Model of an ion on sidebands of two modes with a Kerr term: fifth level of a sector

A doublet (σz = ±1, σ₊ = σ₋† = |↑⟩⟨↓|) couples to untruncated oscillators a and b. In units of a's quantum,
H = a†a + b†b + 2.5σz + 0.1a†²a² + 0.6(a²σ₊ + a†²σ₋) + 0.2(b†σ₊ + bσ₋).
Enclose the fifth-lowest eigenvalue E among the states that H connects to |0,0,↓⟩ (no quanta in a, none in b).

Bounds are rounded outwards (lower ones down, upper ones up). Gaps come from the printed numbers.

a²σ₊ annihilates |0,0,↓⟩, and b†σ₊ and a†²σ₋ alternately generate |0,0,↓⟩, |0,1,↑⟩, |2,1,↓⟩, |2,2,↑⟩, |4,2,↓⟩, …. In this chain d(n) = ⟨n|H|n⟩ and β(n) = ⟨n−1|H|n⟩², counting sites from 0.
|2j,j,↓⟩: d(2j) = 2j + j − 2.5 + 0.1(2j)(2j−1) = 0.4j² + 2.8j − 2.5, β(2j) = 0.36(2j)(2j−1).
|2j,j+1,↑⟩: d(2j+1) = 2j + (j+1) + 2.5 + 0.1(2j)(2j−1) = 0.4j² + 2.8j + 3.5, β(2j+1) = 0.04(j+1).
Thus d = −2.5, 3.5, 0.7, 6.7, 4.7, 10.7, 9.5, 15.5, … and β = 0, 0.04, 0.72, 0.08, 4.32, 0.12, 10.8, 0.16, ….

For any weight q > 0, a link can lower the energy by at most qψ(n)² + (β/q)ψ(n−1)², by a completed square. So H ≥ diag R, with R(n) = d(n) − q(n) − β(n+1)/q(n+1) and q(0) = 0. For the tail, q(2j) = 0.4(2j) and q(2j+1) = 0.4(j+1) give
R(2j) = 0.4j² + 2.8j − 2.5 − 0.4(2j) − 0.1 = 0.4j² + 2j − 2.6,
R(2j+1) = 0.4j² + 2.8j + 3.5 − 0.4(j+1) − 0.9(2j+1) = 0.4j² + 0.6j + 2.2.
Beyond site 8, R(n) ≥ R(9) = 11 ≥ x = 6.743, so there the pivots of H − x, eliminated inwards by p(n) = d(n) − x − β(n+1)/p(n+1), are at least q(n). From q(9) = 2, rounding down:
p(8): 8.357 − 0.2/2 → 8.257
p(7): 8.757 − 20.16/8.257 → 6.315
p(6): 2.757 − 0.16/6.315 → 2.731
p(5): 3.957 − 10.8/2.731 → 0.002
p(4): −2.043 − 0.12/0.002 → −62.043
p(3): −0.043 + 4.32/62.043 → 0.026
p(2): −6.043 − 0.08/0.026 → −9.12
p(1): −3.243 + 0.72/9.12 → −3.165
p(0): −9.243 + 0.04/3.165 → −9.231
With four negative pivots, Sylvester's law of inertia allows at most four levels below x, so E ≥ 6.743.

Cutting the chain after site 8 can only raise each level (Ritz). At x = 6.745, rounding up:
p(8): 8.355 → 8.355
p(7): 8.755 − 20.16/8.355 → 6.343
p(6): 2.755 − 0.16/6.343 → 2.73
p(5): 3.955 − 10.8/2.73 → −0.001
p(4): −2.045 + 0.12/0.001 → 117.955
p(3): −0.045 − 4.32/117.955 → −0.081
p(2): −6.045 + 0.08/0.081 → −5.057
p(1): −3.245 + 0.72/5.057 → −3.102
p(0): −9.245 + 0.04/3.102 → −9.232
Five are negative, so E < 6.745.

Likewise, with more digits and enough sites to converge, for levels 1 to 6:
level | uncoupled | lower | upper
1 | −2.5 | −2.5070 | −2.5069
2 | 0.7 | 0.4497 | 0.4498
3 | 3.5 | 3.3806 | 3.3807
4 | 4.7 | 3.7464 | 3.7465
5 | 6.7 | 6.7440 | 6.7441
6 | 9.5 | 8.0216 | 8.0217
Levels 3 and 4 stay at least 0.365 apart.

Levels 4 to 6 have the mean spacing D ≈ 2.14. Each row is a separate certificate, whose pivots keep more digits than the worked ones.
last site kept | lower (pivots) | upper (chain cut there) | gap/D | time
4 | 5.00 (tail) | 8.02 | 1.4 | 5 ms
5 | 6.21 | 8.01 | 0.84 | 3 ms
6 | 6.700 | 6.759 | 0.028 | 3 ms
7 | 6.721 | 6.749 | 0.013 | 3 ms
9 | 6.744070 | 6.744083 | 6.1e-6 | 5 ms
10 | 6.744080977 | 6.744080992 | 7.0e-9 | 5 ms
(tail): set by the least R further out.

The uncertified eigenvector's largest weights are 58% on |6,3,↓⟩ and 40% on |4,3,↑⟩, with ⟨a†a⟩ ≈ 5.15, ⟨b†b⟩ ≈ 2.99 and ⟨σz⟩ ≈ −0.167.